The Ising ferromagnet in a field on a three-dimensional net with coordination 3 and 5, from its Lee–Yang zeros

The infinite net has sites A, B, C and D in each cell (r₁,r₂,r₃). The bonds are A–B, A–B(1,0,0), A–C, A–C(0,−1,0), A–D(0,0,−1), B–D, C–D and their translates, where a bare letter means cell 0. Relative to all spins up, each bond of unlike spins has weight u = e^(−2βJ) = 1/2, and each down spin z = e^(−2βh) = 1/2. Bound p = lim (ln Z)/N per site.

Bounds are rounded outwards (lower ones down, upper ones up), and the table's gaps come from the printed numbers.

By Lee and Yang all zeros lie at z = e^(iθ), so p is the mean of g(x) = ½ ln(1/4 + (1/2)x) over x = 2 − 2cos θ in [0, 4], and g's derivatives alternate in sign. The cluster expansion p = Σ bₖzᵏ gives cₖ = ⟨cos kθ⟩ = −k bₖ, and then ⟨x⟩ = 2 − 2c₁, ⟨x²⟩ = 6 − 8c₁ + 2c₂, and so on.

A cell has three sites of coordination 3 and one site of coordination 5, seven bonds, no triangles and one four-ring. Expanding the density of down spins on Weitz's tree of self-avoiding walks gives, per cell of four sites:
4b₁ = 3u³ + u⁵, so c₁ = −13/128
4b₂ = 2u⁴ + (3/2)u⁶ − 5u⁸ − (1/2)u¹⁰, so c₂ = −263/4096
4b₃ = u⁵ + 10u⁷ − 29u⁹ + 12u¹¹ + 7u¹³ + (1/3)u¹⁵, so c₃ ≈ −0.04459
4b₄ = u⁶ + 30u⁸ − 111u¹⁰ + (335/4)u¹² + 51u¹⁴ − (93/2)u¹⁶ − 9u¹⁸ − (1/4)u²⁰, so c₄ ≈ −0.04723
4b₅ = 3u⁷ + 55u⁹ − 267u¹¹ + 199u¹³ + (2333/5)u¹⁵ − 651u¹⁷ + 75u¹⁹ + 109u²¹ + 11u²³ + (1/5)u²⁵, so c₅ ≈ −0.04281
4b₆ = 7u⁸ + (153/2)u¹⁰ − (1171/3)u¹² − 379u¹⁴ + 3796u¹⁶ − (11183/2)u¹⁸ + 1700u²⁰ + 1637u²² − (1910/3)u²⁴ − (413/2)u²⁶ − 13u²⁸ − (1/6)u³⁰, so c₆ ≈ −0.03328
The next cₖ are about −0.0284, −0.0265, −0.0235, −0.0202, −0.0182, −0.0165.

For k = 0, 1, …, the moments mₖ = ⟨xᵏ⟩ begin 1, 141/64, 13689/2048, 1465749/65536, then about 78.3983, 282.401. The means of (4 − x)xᵏ begin 115/64, 4359/2048, 286443/65536, then about 11.0639, 31.1928. These means, and the rules and series below, use the unrounded cₖ.

A Gauss, Radau or Lobatto rule replaces the spectrum by a few weighted nodes with the same moments up to order K, fixing none, one or both ends of x's range as nodes. The others are the roots of a polynomial that is orthogonal under the weight which vanishes at those ends. The rule integrates a Hermite interpolant of g, whose remainder has one sign, so rules with a node at 0 give lower bounds and the others upper bounds.
K = 1: Lobatto gives (115/256) g(0) + (141/256) g(4) ≈ −0.3114 + 0.2233, so p ≥ −0.089.
   Gauss gives g(141/64), so p ≤ 0.151.
K = 2: Radau gives (833/3042) g(0) + 0.7262 g(3.034) ≈ −0.1898 + 0.2067, so p ≥ 0.016.
   Radau gives 0.63821 g(1.1845) + 0.36179 g(4) ≈ −0.055 + 0.147, so p ≤ 0.092.
K = 3: Lobatto gives 0.1901 g(0) + 0.5325 g(2.054) + 0.2774 g(4) ≈ −0.132 + 0.065 + 0.112, so p ≥ 0.045.
   Gauss, from the roots of 26656x² − 111261x + 66951, gives 0.4572 g(0.7291) + 0.54277 g(3.4448) ≈ −0.11130 + 0.18434, so p ≤ 0.074.
K = 4: Radau, from the roots of x² − 5.053x + 5.178, gives 0.1410 g(0) + 0.41448 g(1.4287) + 0.4445 g(3.624) ≈ −0.098 − 0.008 + 0.161, so p ≥ 0.055.
   Radau, from the roots of x² − 3.1826x + 1.3374, gives 0.3520 g(0.4982) + 0.4288 g(2.684) + 0.2192 g(4) ≈ −0.122 + 0.100 + 0.089, so p ≤ 0.067.

Gaps are relative to the last row's midpoint, p ≈ 0.0618, and some odd K are skipped.
K | p ≥ | p ≤ | gap/p
5 | 0.0592 | 0.0637 | 7.3%
6 | 0.0607 | 0.0626 | 3.1%
7 | 0.06135 | 0.06215 | 1.3%
8 | 0.06161 | 0.06196 | 0.57%
10 | 0.061770 | 0.061841 | 0.11%
12 | 0.061802 | 0.061817 | 0.024%
These rules and 12 exact moments took 4 s. Up to K = 1 the lower rules don't beat the trivial p ≥ 0. The cluster expansion begins with about 0.05078 + 0.008026 + 0.001858 + 0.0007380 ≈ 0.06140. Over a range of z, until the bounds grow wide, K = 8 gives:
z | p ≥ | p ≤
1/10 | 0.010493 | 0.010494
1/4 | 0.027685 | 0.027686
1/2 | 0.06161 | 0.06196
3/4 | 0.101 | 0.113

The magnetization is M = ⟨(3/4)/(1/4 + (1/2)x)⟩. That function's derivatives have the opposite signs, so the K = 12 rules swap sides and give 0.84459 ≤ M ≤ 0.84497. Using only |cₖ| ≤ 1 beyond order 12 would leave a gap of 3.5×10⁻⁵ in p, 2.3 times the one in the row K = 12.